A lower bound from overlapping impurity models for the cation of p-benzoquinone in the Hubbard model

The neutral parent is C₆H₄O₂, with the SMILES O=C1C=CC(=O)C=C1. Its eight heavy atoms, numbered in that order, have one π orbital each, and the eight bonds are 1–2–3–4–5–6, 7–8, 2–8 and 5–7. The Hamiltonian is H = −t Σ hᵢⱼ + Σ εᵢnᵢ + U Σ nᵢ↑nᵢ↓, where hᵢⱼ = Σσ (c†ᵢσ cⱼσ + h.c.) hops along a bond. Here t = 1 and U = 1, so energies are in units of t. The site energy εᵢ is −1 on oxygens 1 and 6, and 0 elsewhere.

We bound E₀, the lowest energy of this finite lattice model with seven π electrons, by writing H as small impurity models plus free electrons.

Bounds are rounded outwards (lower ones down, upper ones up). Gaps and their percentages come from the printed numbers.

The Hückel levels are −2.303, −1.861, −1 (twice), −0.254, 1, 1.303 and 2.115, so seven free electrons leave an open shell, with three in the two orbitals at −1. The best determinant found gives −9.854 and a Lanczos vector of spin 1/2 over 3920 determinants gives E₀ ≤ −9.985. The difference, 0.131, serves as the correlation energy.

Let P be the spin-summed density matrix of free electrons at a temperature τ. For τ = 0.1, the best of seven tried for single atoms, the chemical potential is −0.89 and the occupations, each rounded from its full value, are over 1.99 (×2), 1.50 (×2) and under 0.01 (×4). In P, atom i is tied to just one other orbital, its bath fᵢ ∝ Σ Pᵢⱼcⱼ over j ≠ i. Since n↑n↓ = 0.5(n − 1)² + 0.5(n − 1), we take from H, for each atom, the two-orbital piece 0.5(nᵢ − 1)² − vΣσ(c†ᵢσfᵢσ + h.c.) + a(nᵢ − 1) + b(Σσ f†ᵢσfᵢσ − 1), with fᵢ normalized. What remains has no interaction, and the lowest energies of all the parts add up to a lower bound, although the fᵢ overlap. A piece's lowest energy is taken over all electron numbers. Below, fᵢ is row i of 100P, rounded and without its smallest entries, for the first of the equivalent atoms; v, a and b are tuned; and the slack is the piece's mean in the symmetry-averaged trial state less its bound.

atoms | fᵢ ∝ | v | a | b | energy ≥ | slack
1, 6 | 72c₂ − 19c₄ + 19c₆ − 19c₇ − 17c₅ + 12c₃ + 12c₈ | 0.16 | 0.1 | 0.11 | −0.1562 | 0.053
2, 5 | 72c₁ + 41c₃ + 41c₈ − 17c₆ + 14c₄ + 14c₇ | 0.42 | −0.17 | −0.48 | −0.6585 | 0.028
3, 4, 7, 8 | 66c₄ + 41c₂ − 19c₆ + 14c₅ + 12c₁ − 8c₇ | 0.28 | 0.4 | 0.21 | −0.3758 | 0.042

The 8 pieces add up to at least −3.1326. H's one-body matrix less theirs has eigenvalues e = −1.534, −1.067, −1.045, −1.034, −1.029, −0.072, 0.822 and 1.397, and the remainder is Σ e(n − 1) over those orbitals, plus Σεᵢ + (U/2)(7 − 8) = −2.5. With 7 electrons Σ e(n − 1) is at least −4.764, so E₀ ≥ −2.5 − 4.764 − 3.1326 = −10.3966. The 8 pieces' slacks add up to 0.330, which is 80% of the 0.4116 between this and the upper bound.

With P unrounded, τ sets how far the baths reach. A piece can also be a bond with its baths (orthogonalized to it and each other), any one-body terms and tuned shares of U. Each bound is found and verified in about 0.07 s for atoms and 0.3 s for bonds, and gaps are shares of the correlation energy.

τ | neighbours' share of Σ Pᵢⱼ², i ≠ j | E₀ ≥ from 8 atoms | gap | E₀ ≥ from 8 bonds | gap
0.1 | 87% | −10.373 | 296% | −10.102 | 89%
0.2 | 89% | −10.384 | 305% | −10.097 | 85%
0.3 | 92% | −10.422 | 334% | −10.085 | 76%
0.5 | 95% | −10.452 | 356% | −10.081 | 73%
0.7 | 97% | −10.483 | 380% | −10.098 | 86%
1 | 99% | −10.512 | 402% | −10.117 | 101%
2 | 99.8% | −10.541 | 424% | −10.145 | 122%

At τ = 0.5, the 10 connected triples with their baths (up to six orbitals, 12 s) give E₀ ≥ −10.040, a gap of 42%. Without baths, the bounds and gaps are −11.318 (1018%) for atoms, −10.771 (600%) for bonds, −10.542 (425%) for triples and −10.199 (163%) for connected sets of four. At best, −10.040 ≤ E₀ ≤ −9.985. At other U, the best of those temperatures give:

U | best determinant | E₀ ≤ | τ | E₀ ≥ from atoms | gap | τ | E₀ ≥ from bonds | gap
0.5 | −10.5844 | −10.6182 | 0.1 | −10.7906 | 510% | 0.3 | −10.6571 | 115%
2 | −8.454 | −8.926 | 0.7 | −9.750 | 175% | 0.5 | −9.159 | 49%
4 | −6.370 | −7.472 | 1 | −8.829 | 123% | 1 | −7.976 | 46%
8 | −4.948 | −6.062 | 2 | −7.973 | 172% | 1 | −6.886 | 74%